Casimir inequalities for the spin-½ Heisenberg chain of corner-sharing hexagons

Each cell n ∈ ℤ has spins aₙ, bₙ, cₙ, dₙ and fₙ of length ½ (ħ = 1), and

H = Σₙ [aₙ·bₙ + aₙ·cₙ + dₙ·aₙ₊₁ + fₙ·aₙ₊₁ − bₙ·dₙ − cₙ·fₙ].

Bound the ground-state energy per cell, e, in exact rationals by adding angular momenta.

Bounds and percentage ranges are rounded outwards (lower ends down, upper ends up), but a fraction's decimal after ≈ is rounded to the nearest. The gap and percentages come from the printed bounds.

Averaged over n, let x = ⟨aₙ·bₙ + aₙ·cₙ + dₙ·aₙ₊₁ + fₙ·aₙ₊₁⟩/4 and y = ⟨bₙ·dₙ + cₙ·fₙ⟩/2, so that e = 4x − 2y. A block here is two groups of spins, with one coupling inside each and one between them. The pairs in a group of total length A add up to [A(A + 1) − Σs(s + 1)]/2, and groups of lengths A ≥ B have a scalar product in [−B(A + 1), AB]. A block's lowest level, averaged over its images under the lattice's symmetries, is a linear inequality on the means, and a linear program combines these.

Single bonds give x ≥ −3/4 and y ≤ 1/4, so e ≥ −3 − 1/2 = −7/2 = −3.5.

Blocks of three spins:
- a₁·(b₁ + c₁) ≥ −½×(1 + 1), so x ≥ −1/2 (the last optimum had −3/4).
Then e = 4x − 2y ≥ −2 − 1/2 = −5/2 = −2.5. An optimal point is x = −1/2, y = 1/4.

Blocks of four spins:
- a₂·(d₁ + f₁ + b₂) ≥ −½×(3/2 + 1), so x ≥ −5/12 (was −1/2).
Then e = 4x − 2y ≥ −5/3 − 1/2 = −13/6 ≈ −2.1667. An optimal point is x = −5/12, y = 1/4.

Blocks of five spins:
- a₂·(d₁ + f₁ + b₂ + c₂) ≥ −½×(2 + 1), so x ≥ −3/8 (was −5/12).
Then e = 4x − 2y ≥ −3/2 − 1/2 = −2. An optimal point is x = −3/8, y = 1/4. Such blocks of six gain nothing in x and y alone.

All two-group blocks of up to six among seven consecutive spins (ordered a₁, b₁, c₁, d₁, f₁, a₂, …), with 12 unknowns, stay at −2.

From above, take products of blocks in which two groups at full length are coupled to their least total spin. The projection theorem gives the moments, and a bond between blocks has their product. Periods of 1 and 2 cells were searched.
- Single spins, repeated every cell: point a₁ up and b₁, c₁, d₁, f₁ down. Then x = −1/4 and y = 1/4, so e ≤ −3/2 = −1.5.
- Pairs: nothing lower was found.
- Up to five spins, repeated every cell: couple d₁ + f₁ + b₂ + c₂ (spin 2) with a₂ to total spin 3/2, pointing up, so that, for example, ⟨d₁·a₂⟩ = −3/8, ⟨dᶻ₁⟩ = 9/20 and ⟨aᶻ₂⟩ = −3/10. Then x = −3/8 and y = 81/400, so e ≤ −381/200 = −1.905.

Numerically, locally translation-invariant density matrices on 11 spins certify e ≥ −1.9304 (0.8 s for the best cluster tried), and a matrix-product state of bond dimension 16 certifies e ≤ −1.9292 (0.7 s). The gap between the rational bounds −2 and −381/200 is 0.0950, about 4.9% of |e| ≈ 1.9292. By the numerical bounds, the rational lower bound's own error is 73 to 75% of that gap.

The matrix-product state has x = −0.3704 and y = 0.2238 (uncertified). Its excess over −2 is the sum of each inequality's slack times its multiplier:

inequality | slack | multiplier | product
x ≥ −3/8 | 0.0046 | 4 | 0.0184
y ≤ 1/4 | 0.0262 | 2 | 0.0524

These products, from the rounded means, add up to 0.0708.